The mixture A₄B₄C in a one-dimensional trap, with contact forces

Four bosons A of mass 2, four bosons B of mass 1 and one particle C of mass 4 move in ℝ, each with p²/2m + ½mx² (ħ = ω = 1). A pair at distance r has V = −0.5δ(r) for AA, V = 0.25δ(r) for AB, V = 0.5δ(r) for AC, V = −0.25δ(r) for BB and V = δ(r) for BC. E is the ground-state energy.

Bounds, including those on the pairs' levels, are rounded outwards (lower ones down, upper ones up). The gap and percentages come from the printed numbers.

The total mass is 8 + 4 + 4 = 16. Post's identity makes H − 1/2 a sum of pair terms ½wp² + ½kr² + V, with k = mm′/16 and w = (m + m′)²/(16mm′). For gδ(r) the lowest level is η√(wk), where 2Γ(¾ − η/2)/Γ(¼ − η/2) = −γ and γ = g/(w³k)^¼.
pair | number | k | w | √(wk) | γ | η | level ≥
AA | 6 | 1/4 | 1/4 | 0.2500 | −2.000 | −1.9424 | −0.4856
AB | 16 | 1/8 | 9/32 | 0.1875 | 1.0887 | 0.9154 | 0.1716
AC | 4 | 1/2 | 9/32 | 0.37500 | 1.5396 | 1.01119 | 0.3791
BB | 6 | 1/16 | 1/4 | 0.1250 | −1.4142 | −0.8993 | −0.1125
BC | 4 | 1/4 | 25/64 | 0.3125 | 2.862 | 1.1774 | 0.3679
So E ≥ 0.5 − 6 × 0.4856 + 16 × 0.1716 + 4 × 0.3791 − 6 × 0.1125 + 4 × 0.3679 = 2.6450.

The internal kinetic energy of A₄ and B₄ can be reshared, since any normalized mix of pᵢ − P/N, pⱼ − P′/N′ and two species' relative momentum is conjugate to r, with P and P′ their total momenta. A share s from N bosons of total mass M gives like pairs w = 4s/M, and n unlike pairs √w = Σ√(s(N − 1)²/Mn) + √((M + M′)²/16MM′n). A gives 0.896 (was 1/2) to AA, 0.044 (was 1/4) to AB and 0.06 (was 1/4) to AC; B gives 0.276 (was 1/2) to AB, 0.49 (was 1/4) to BB and 0.234 (was 1/4) to BC (60 ms to optimize).
pair | w, rounded down | √(wk) | γ | η | level ≥
AA | 0.896 × 1/2 ≥ 0.44800 | 0.33466 | −1.291298 | −0.71917 | −0.2407
AB | [√(0.044 × 9/128) + √(0.276 × 9/64) + √(9/512)]² ≥ 0.14838 | 0.1362 | 1.759 | 1.0484 | 0.1427
AC | [√(0.06 × 9/32) + √(9/128)]² ≥ 0.15607 | 0.2793 | 2.395 | 1.1322 | 0.3162
BB | 0.49 × 1 ≥ 0.49000 | 0.1750 | −0.85373 | −0.1784 | −0.0313
BC | [√(0.234 × 9/16) + √(1/16)]² ≥ 0.37552 | 0.3064 | 2.948 | 1.1846 | 0.3629
Now E ≥ 0.5 − 6 × 0.2407 + 16 × 0.1427 + 4 × 0.3162 − 6 × 0.0313 + 4 × 0.3629 = 3.8676.

From above take exp(−½Σar²), with a = 0.82 for AA, 0.061 for AB, 0.21 for AC, 0.13 for BB and 0.031 for BC. A pair has ⟨r²⟩ = (1/2)R and ⟨δ⟩ = 1/√(πR), where R is its resistance in a network of conductances a. Modes within A have stiffness 4 × 0.82 + 4 × 0.061 + 1 × 0.21 = 3.734 and within B have stiffness 4 × 0.061 + 4 × 0.13 + 1 × 0.031 = 0.795. Energies are rounded up.
pair | R | (1/4)a(1/m + 1/m′) | (1/4)kR | ⟨V⟩ | all such pairs
AA | 2/3.734 ≈ 0.5356 | 0.2050 | 0.0335 | −0.3854 | −0.8814
AB | (3/4)/3.734 + (3/4)/0.795 + 1/1.084 ≈ 2.067 | 0.0229 | 0.0646 | 0.0982 | 2.9712
AC | (3/4)/3.734 + 1/0.9500 ≈ 1.2535 | 0.0394 | 0.1567 | 0.2520 | 1.7924
BB | 2/0.795 ≈ 2.516 | 0.0650 | 0.0394 | −0.0889 | 0.0930
BC | (3/4)/0.795 + 1/0.5755 ≈ 2.681 | 0.0097 | 0.1676 | 0.3446 | 2.0876
With the centre of mass, E ≤ 6.5628.

So 3.8676 ≤ E ≤ 6.5628. The gap 2.6952 is 40% of the trial state's Σ|⟨V⟩| = 6.80, and resharing closed 31% of Post's. Gaussians of the unrounded widths overshoot the reshared levels by totals of 0.5874 for AA, 0.6088 for AB, 0.4945 for AC, 0.1830 for BB and 0.7372 for BC, leaving 0.0843 for the trial state's extra kinetic energy and rounding. Whether E is above the free 4.5 stays open.

Changing only AB gives:
V for AB | A's share to AB | Post | reshared | upper
−0.25δ(r) | 0.178 | −1.451 | −0.620 | 2.613
0.125δ(r) | 0.029 | 2.149 | 3.472 | 5.734
0.5δ(r) | 0.07 | 3.219 | 4.287 | 8.011